Two equal rooms joined by one door

The hard box 0 < x < 8, 0 < y < 9 has a thin hard wall at x = 4, open for 2 < y < 4. Bound the lowest levels of the continuum −∇².

Bounds, including those on the lowest level's shift, are rounded outwards (lower ones down, upper ones up). Gaps and the shift come from the printed numbers.

Without the wall, the first levels are 145π²/5184 = 0.2761 and 337π²/5184 = 0.6416. With the door shut, the first is 97π²/1296 = 0.738697. At energy E, the mode sin qy with q = mπ/9 has κ = √(q² − E), and with unit value at the wall and zero at both ends, its slope drops there by D = 2κ coth 4κ.

Weinstein's method lowers the levels by relaxing ψ = 0 on the wall to the single condition ∫gψ dy = 0. Take g = 1 on (0, 1.75), 8 on (1.75, 2), 12 on (4, 4.25) and 2 on (4.25, 9), so that G = ∫g sin qy dy = [1 + 7 cos(7q/4) − 8 cos(2q) + 12 cos(4q) − 10 cos(17q/4) − 2 cos(9q)]/q. At E = 0.577:

m | κ | D | G | G²/D ≤
1 | 0.67465i | −2.844 | 10.938 | −42.06
2 | 0.29935i | 0.2346 | −2.039 | 17.73
3 | 0.7208 | 1.451 | 1.696 | 1.99
4 | 1.172 | 2.344 | 0.681 | 0.20
5 | 1.5714 | 3.143 | 4.876 | 7.57
6 | 1.952 | 3.904 | −0.192 | 0.01
7 | 2.3224 | 4.645 | −2.819 | 1.72
8 | 2.687 | 5.374 | −4.114 | 3.15
9 | 3.0484 | 6.097 | 1.553 | 0.40
10 | 3.407 | 6.814 | 2.371 | 0.83

The later terms add at most 8.11, for a total of at most −0.35. A negative total means that the constraint removes the one level below E, so λ₁ ≥ 0.577. From above, let ψ solve −∇²ψ = Eψ in each room. Across the door it is piecewise linear, with 0 at the ends and 5 at 2.5, 6 at 3 and 6 at 3.5. Its transform is F = [−10 sin(2q) + 8 sin(5q/2) + 2 sin(3q) + 12 sin(7q/2) − 12 sin(4q)]/q². At E = 0.655:

m | κ | D | F | F²D ≤
1 | 0.73017i | −6.503 | 7.314 | −347.8
2 | 0.409405i | −0.05480 | 6.918 | −2.6
3 | 0.6645 | 1.342 | −0.244 | 0.1
4 | 1.1378 | 2.276 | −6.151 | 86.2
5 | 1.5463 | 3.093 | −5.130 | 81.4
6 | 1.9317 | 3.863 | 0.395 | 0.7
7 | 2.3055 | 4.611 | 3.934 | 71.4
8 | 2.6727 | 5.345 | 2.695 | 38.9
9 | 3.0356 | 6.071 | −0.405 | 1.0
10 | 3.3955 | 6.791 | −1.5544 | 16.5

The later terms add at most 49.4, for a total of at most −4.8. This has the sign of ∫|∇ψ|² − Eψ², so λ₁ ≤ 0.655. With several functions of each kind the sums become matrices, whose negative eigenvalues count the levels. The first row below starts afresh, with a constant g on each piece of wall and a single hat function in each door, and later rows subdivide these, most finely near the wall's tips. Levels that the first row already fixes to within 0.05% are left out.

functions g, ψ | λ₁ | λ₃ | λ₅ | λ₁'s gap/shift | time
2, 1 | 0.515 to 0.669 | 0.952 to 1.050 | 1.37 to 1.72 | 158% | 90 ms
8, 5 | 0.632 to 0.648 | 1.014 to 1.037 | 1.677 to 1.702 | 16% | 90 ms
15, 9 | 0.6394 to 0.6429 | 1.031 to 1.035 | 1.694 to 1.700 | 3.6% | 0.1 s
30, 19 | 0.64103 to 0.64137 | 1.033 to 1.034 | 1.698 to 1.700 | 0.35% | 0.2 s

The shift of λ₁ from the shut room is 0.09732 to 0.09767, and the table divides by the first. This shift is also the splitting from the lowest odd state, since that ignores the door.